The one-dimensional exponential model of He₂

Four electrons on a continuous line repel by w(r) = exp(−r/2), in atomic units. Fixed nuclei of charges 2 and 2 at x = −2 and 2 attract each with v(x) = −2 exp(−|x + 2|/2) − 2 exp(−|x − 2|/2). E is the lowest singlet, and E′ the lowest triplet. Nuclear repulsion is not included.

Bounds, including those on v, orbital energies and Onsager's cost, are rounded outwards (lower ones down, upper ones up). Gaps and the percentage recovered come from the printed numbers.

Cutting the line at ±18 with Neumann conditions can only lower E, and v ≥ −0.001 outside. With one, two, three or four electrons out there, their repulsion dropped and the rest bounded as below, the energy is at least −3.904 − 0.001 = −3.905, −3.062 − 2 × 0.001 = −3.064, −1.680 − 3 × 0.001 = −1.683 or −4 × 0.001 = −0.004. So a lower bound for |x| < 18 holds on the whole line, up to −3.905.

At the nuclei, v(2) = −2 exp(−2) − 2 = −2.271. Inside the cuts, orbitals 1 to 6 have energies of at least −1.680, −1.554, −1.004, −0.646, −0.388, −0.174. Dropping w gives E ≥ −2 × 1.680 − 2 × 1.554 = −6.468.

Onsager: w is positive definite, so the four electrons with countercharges 1.4 and 1.4 at −2 and 2 have energy ≥ 0, self-terms included. In place of their repulsion, v becomes −0.6 exp(−|x + 2|/2) − 0.6 exp(−|x − 2|/2), at a cost of ½(4 + 1.4² + 1.4²)w(0) + 1.96w(4) ≤ 4.226. The new levels inside the cuts give E ≥ −2 × 0.463 − 2 × 0.327 − 4.226 = −5.806, recovering 33% of w's effect (about 2.00).

A preliminary trial state gives E ≤ −4.46. Bazley's inequality w ≥ P[P(w + c)⁻¹P]⁻¹P − c holds for any projection P and shift c > 0. If P keeps the orbital products with energy under the cutoff −4.46 + 6c, all others stay at or above −4.46, and a finite matrix gives the bound. Projected singly, the pairs in the orbitals (1,1,2,2), even or odd under exchange, would trade means for harmonic means:
pair | number | ⟨w⟩ | 1/⟨1/(w + 0.05)⟩ − 0.05
(1,1) even | 1 | 0.456 | 0.304
(1,2) odd | 3 | 0.427 − 0.220 ≈ 0.207 | 0.162
(1,2) even | 1 | 0.427 + 0.220 ≈ 0.647 | 0.560
(2,2) even | 1 | 0.426 | 0.234
First order is about −6.468 + 0.456 + 3 × 0.207 + 0.647 + 0.426 ≈ −4.318. The cutoff −4.16 keeps 71 singlets and gives −4.498. The best trial state's main configurations in the first eight orbitals have these uncertified weights.
orbitals | energy | in that matrix's lowest state | in the best trial state
(1,1,2,2) | −2 × 1.680 − 2 × 1.554 = −6.468 | 0.8366 | 0.8309
(1,2,2,3) | −1.680 − 2 × 1.554 − 1.004 = −5.792 | 0.0859 | 0.0792
(1,1,2,4) | −2 × 1.680 − 1.554 − 0.646 = −5.560 | 0.0607 | 0.0647
(1,2,2,5) | −1.680 − 2 × 1.554 − 0.388 = −5.176 | 0.0101 | 0.0124
(1,1,3,3) | −2 × 1.680 − 2 × 1.004 = −5.368 | 0.0014 | 0.0022
(1,2,3,4) | −1.680 − 1.554 − 1.004 − 0.646 = −4.884 | 0.0013 | 0.0016
(1,1,2,6) | −2 × 1.680 − 1.554 − 0.174 = −5.088 | 0.0008 | 0.0012
all others | – | 0.0032 | 0.0078

Rayleigh–Ritz with walls at ±18 gives upper bounds, and gaps are relative to w's effect, 2.00.
c | cutoff | Neumann states | lower | upper | gap | time
0.05 | −4.16 | 71 | −4.498 | −4.460 | 1.9% | 0.12 s
0.15 | −3.56 | 184 | −4.484 | −4.464 | 1.0% | 0.18 s
0.3 | −2.66 | 687 | −4.4751 | −4.4661 | 0.45% | 0.56 s
So −4.4751 ≤ E ≤ −4.4661. The trial state has ⟨Σw⟩ ≈ 1.85 and largest natural occupations 1.983, 1.983, 0.019, 0.012, with 2.00 and 2.00 electrons nearest to x = −2 and 2.

The same method encloses the other state.
state | bound without w (inside the cuts) | main orbitals and weight | lower | upper | minus E
lowest triplet | −5.918 | (1,1,2,3), 56% | −4.0591 | −4.0527 | [0.4070, 0.4224]

Moving the two nuclei gives:
distance | nuclear repulsion | that plus E | E′ − E
3 | 4w(3) = 0.8925 | [−3.8913, −3.8825] | [0.3640, 0.3848]
3.5 | 4w(3.5) = 0.6951 | [−3.9198, −3.9110] | [0.3881, 0.4089]
4 | 4w(4) = 0.54134 | [−3.9338, −3.9247] | [0.4070, 0.4224]
4.5 | 4w(4.5) = 0.4216 | [−3.945, −3.930] | [0.405, 0.438]
5.5 | 4w(5.5) = 0.2557 | [−3.951, −3.934] | [0.409, 0.444]